An SU(N) antiferromagnet on a graph of five sites and six bonds

Each site has one of N colours A, B, …, and Pᵢⱼ swaps two sites. Enclose the lowest eigenvalue E₀ of
  (a) H = P₁₂ + P₁₃ + P₂₃ + 2P₂₄ + 2P₃₄ + 2P₄₅, with N = 3
  (b) H = P₁₂ + P₁₃ + P₂₃ + 2P₂₄ + 2P₃₄ + P₄₅, with N = 3
  (c) H = P₁₂ + P₁₃ + P₂₃ + 4P₂₄ + P₃₄ + P₄₅, with N = 3
  (d) H = P₁₂ + P₁₃ + 3P₂₃ + P₂₄ + P₃₄ + P₄₅, with N = 3

Bounds are rounded outwards (lower ones down, upper ones up). Percentages come from the rounded numbers as printed.

(a) Each swap is ±1, so E₀ ≥ −9. A group of sites is classified by Young diagrams of at most N rows, written by their row lengths. The sum of the swaps of a new site with the group equals the content of the new box, its column minus its row (Jucys and Murphy). Too few colours forbid the lowest contents. The swaps of two new sites with a group add up to their two contents minus their own swap, which must be 1 if their boxes share a row and −1 if they share a column. Split H into the left sides of
  (1/2)(P₁₂ + P₁₃ + P₂₄ + P₃₄) ≥ −1: adding 1 and 4 to {2, 3} gives at least 1 − 2 − 1 from (1, 1), −1 + 0 − 1 from (2)
  (1/2)(P₁₂ + P₂₃ + P₂₄) ≥ −1: site 2's box has content at least 1 − N = −2
  (1/2)(P₁₃ + P₂₃ + P₃₄) ≥ −1: site 3's box has content at least −2
  P₂₄ + P₃₄ + P₄₅ ≥ −2: site 4's box has content at least −2
  P₄₅ ≥ −1
The shared terms add up: 1 + 1 = 2 for P₄₅; 1/2 + 1/2 = 1 for P₁₂, P₁₃, P₂₃; 1/2 + 1/2 + 1 = 2 for P₂₄, P₃₄. So E₀ ≥ −6.

For an upper bound, take the antisymmetric states of colours ABC on sites 1, 2 and 3; AB on sites 4 and 5. A swap is −1 within a group, and between groups its mean is the chance that the two colours agree. So ⟨H⟩ = −1 − 1 − 1 + 2·(1/3) + 2·(1/3) + 2·(−1) = −11/3 ≤ −3.6666.

Hence −6 ≤ E₀ ≤ −3.6666, a gap of 35% of the trial energy's depth below the spectrum's mean (at 3). Numerically (uncertified) E₀ ≈ −5.1755, so the upper bound has 65% of the slack.

(b) Each swap is ±1, so E₀ ≥ −8. Split H into the left sides of
  (1/2)(P₁₂ + P₁₃ + P₂₄ + P₃₄) ≥ −1: adding 1 and 4 to {2, 3} gives at least 1 − 2 − 1 from (1, 1), −1 + 0 − 1 from (2)
  (1/2)(P₁₂ + P₂₃ + P₂₄) ≥ −1: site 2's box has content at least −2
  (1/2)(P₁₃ + P₂₃ + P₃₄) ≥ −1: site 3's box has content at least −2
  P₂₄ + P₃₄ + P₄₅ ≥ −2: site 4's box has content at least −2
Here 1/2 + 1/2 = 1 for P₁₂, P₁₃, P₂₃; 1/2 + 1/2 + 1 = 2 for P₂₄, P₃₄. So E₀ ≥ −5.

For an upper bound, take the antisymmetric states of colours AB on sites 1 and 5; ABC on sites 2, 3 and 4. So ⟨H⟩ = 1/3 + 1/3 − 1 + 2·(−1) + 2·(−1) + 1/3 = −4.

Hence −5 ≤ E₀ ≤ −4, a gap of 15% of the trial energy's depth below the spectrum's mean (at 8/3). Numerically E₀ ≈ −4.7016, so the upper bound has 70% of the slack.

(c) Each swap is ±1, so E₀ ≥ −9. Split H into the left sides of
  P₁₂ + P₂₃ + P₂₄ ≥ −2: site 2's box has content at least −2
  P₂₄ + P₃₄ + P₄₅ ≥ −2: site 4's box has content at least −2
  P₁₃ + 2P₂₄ ≥ −3
Here 2 + 1 + 1 = 4 for P₂₄. So E₀ ≥ −7.

For an upper bound, take the antisymmetric states of colours AB on sites 1 and 3; ABC on sites 2, 4 and 5. So ⟨H⟩ = 1/3 − 1 + 1/3 + 4·(−1) + 1/3 − 1 = −5.

Hence −7 ≤ E₀ ≤ −5, a gap of 25% of the trial energy's depth below the spectrum's mean (at 3). Numerically E₀ ≈ −5.8469, so the lower bound has 58% of the slack.

(d) Each swap is ±1, so E₀ ≥ −8. Split H into the left sides of
  P₁₂ + P₂₃ + P₂₄ ≥ −2: site 2's box has content at least −2
  P₁₃ + P₂₃ + P₃₄ ≥ −2: site 3's box has content at least −2
  P₂₃ + P₄₅ ≥ −2
Here 1 + 1 + 1 = 3 for P₂₃. So E₀ ≥ −6.

For an upper bound, take the antisymmetric states of colours ABC on sites 1, 2 and 3; AB on sites 4 and 5. So ⟨H⟩ = −1 − 1 + 3·(−1) + 1/3 + 1/3 − 1 = −16/3 ≤ −5.3333.

Hence −6 ≤ E₀ ≤ −5.3333, a gap of 8.3% of the trial energy's depth below the spectrum's mean (at 8/3). Numerically E₀ ≈ −5.7093, so the upper bound has 56% of the slack.